Is there a gap in a qutrit chain with the moves 02 ↔ 20 and 10 ↔ 21?

Each site of an infinite chain has the states |0⟩, |1⟩, |2⟩, and H = Σhᵢ, where hᵢ acts on 2 consecutive sites as P₁ + P₂, with orthogonal projectors on
P₁: |02⟩ + 3|20⟩
P₂: |10⟩ − 2|21⟩
Bound Δ, the infimum of the positive spectrum over all finite defects and domain walls between zero-energy states.

All bounds are rounded outwards (lower ones down, upper ones up). The percentage after “at least” comes from the printed bounds, and is rounded down.

The moves conserve the count N(1). Up to period 3, the repeating patterns on which no term acts are 0, 1 and 2.

Upper bounds. H maps a finite defect in such patterns only to other shapes and positions of it, and any positive level among these is at least Δ (z is the Bloch phase per step, tried at ±1). A search of hundreds of defects for low levels gave these examples:
- …111 0 111… and …111 2 111… form a closed class, which stays in place. On it 5H = [[1,−2], [−2,4]]. Here there is 1 zero mode, and the next level is 1.
- …000 2 000… only hops, in steps of 1. On it 10H = 10 + 3z + 3z⁻¹. At z = −1 this is 2/5.
- …222 1 000… only hops, in steps of 1. On it 5H = 5 − 2z − 2z⁻¹. At z = 1 this is 1/5.

On 3 sites, h₁+h₂ splits the strings on which it acts into connected classes:
002 020 200 (and 1 more with this spectrum): [[1,3,0], [3,10,3], [0,3,9]]/10, eigenvalues 0, 7/10, 13/10
010 021 201: [[2,−4,0], [−4,9,3], [0,3,9]]/10, characteristic polynomial x(25x² − 50x + 23), eigenvalues 0, (5 − √2)/5, (5 + √2)/5
100 210 221: [[1,−2,0], [−2,5,−2], [0,−2,4]]/5, eigenvalues 0, 3/5, 7/5
101 211 (and 1 more with this spectrum): [[1,−2], [−2,4]]/5, eigenvalues 0, 1
102 120 212: [[3,3,−4], [3,9,0], [−4,0,8]]/10, characteristic polynomial x(50x² − 100x + 49), eigenvalues 0, (10 − √2)/10, (10 + √2)/10

On 4 sites, h₁+h₂+h₃ has these lowest classes:
0002 0020 0200 2000 (and 1 more with this spectrum): [[1,3,0,0], [3,10,3,0], [0,3,10,3], [0,0,3,9]]/10, characteristic polynomial x(x − 1)(50x² − 100x + 41), eigenvalues 0, (10 − 3√2)/10, 1, (10 + 3√2)/10
0100 0210 0221 2010 2021 2201: [[2,−4,0,0,0,0], [−4,11,−4,3,0,0], [0,−4,9,0,3,0], [0,3,0,11,−4,0], [0,0,3,−4,18,3], [0,0,0,0,3,9]]/10, characteristic polynomial x(2500x⁵ − 15000x⁴ + 33975x³ − 36340x² + 18357x − 3494), eigenvalues 0, 0.519, 0.831, 1.02, 1.48, …
1000 2100 2210 2221: [[1,−2,0,0], [−2,5,−2,0], [0,−2,5,−2], [0,0,−2,4]]/5, characteristic polynomial x(x − 1)(25x² − 50x + 17), eigenvalues 0, (5 − 2√2)/5, 1, (5 + 2√2)/5

Lower bounds. Let εₘ be the least nonzero level of m consecutive terms with open ends. Terms more than 1 apart commute, so their products are ≥ 0, and ‖h‖ ≤ 1. Squaring the block and adding its translates, as Knabe did, then gives Δ ≥ (mεₘ − 1)/(m − 1). A semidefinite program also finds a γ for which H² − γH splits into positive m-term pieces and positive distant products, so Δ ≥ γ.
m | largest matrix | εₘ ≥ | in the class of | Knabe | unknowns in the program | γ | seconds
2 | 3 | 3/5 | 100 | 1/5 | 2 | 0.200000 | 0.02
3 | 6 | 0.4343 | 1000 | 0.151 | – | not run | 0.01
4 | 10 | 0.3527 | 10000 | 0.136 | – | not run | 0.03
5 | 20 | 0.3071 | 100000 | 0.133 | – | not run | 0.07
6 | 35 | 0.2792 | 1000000 | 0.135 | – | not run | 0.2
7 | 70 | 0.2608 | 10000000 | 0.1376 | – | not run | 0.4
8 | 126 | 0.2482 | 100000000 | 0.1408 | – | not run | 1

A short certificate, checked exactly, is M = {h₁,h₂} + ΣᵢΣ_P aᵢ(P) Pᵢ ≥ 0, where h = ΣP:
projector | a₁, a₂ | 1 − Σa
P₁ | 1/2, 3/10 | 1/5
P₂ | 2/5, 2/5 | 1/5
The anticommutators have total weight 1 at distance 1, as in H², and farther terms commute and have products ≥ 0. So the translates of M add up to at most H² − (1/5)H, and Δ ≥ 1/5. On each class of connected states on which a term acts, M is
002 020 200 (and 1 more with this spectrum): [[3,12,9], [12,50,42], [9,42,45]]/100, characteristic polynomial x(5000x² − 4900x + 273), eigenvalues 0, 0.0593, 0.921
010 021 201: [[8,−20,−12], [−20,53,39], [−12,39,45]]/100, characteristic polynomial x(1250x² − 1325x + 138), eigenvalues 0, 0.117, 0.943
100 210 221: [[2,−6,4], [−6,18,−12], [4,−12,8]]/25, eigenvalues 0 (×2), 28/25
101 211 (and 1 more with this spectrum): [[2,−4], [−4,8]]/25, eigenvalues 0, 2/5
102 120 212: [[15,15,−20], [15,27,−12], [−20,−12,32]]/100, characteristic polynomial x(500x² − 370x + 49), eigenvalues 0, (37 − √389)/100, (37 + √389)/100

The certificate meets the last defect's level, so Δ = 1/5 exactly. The level ε₈ exceeds Δ by at least 24%.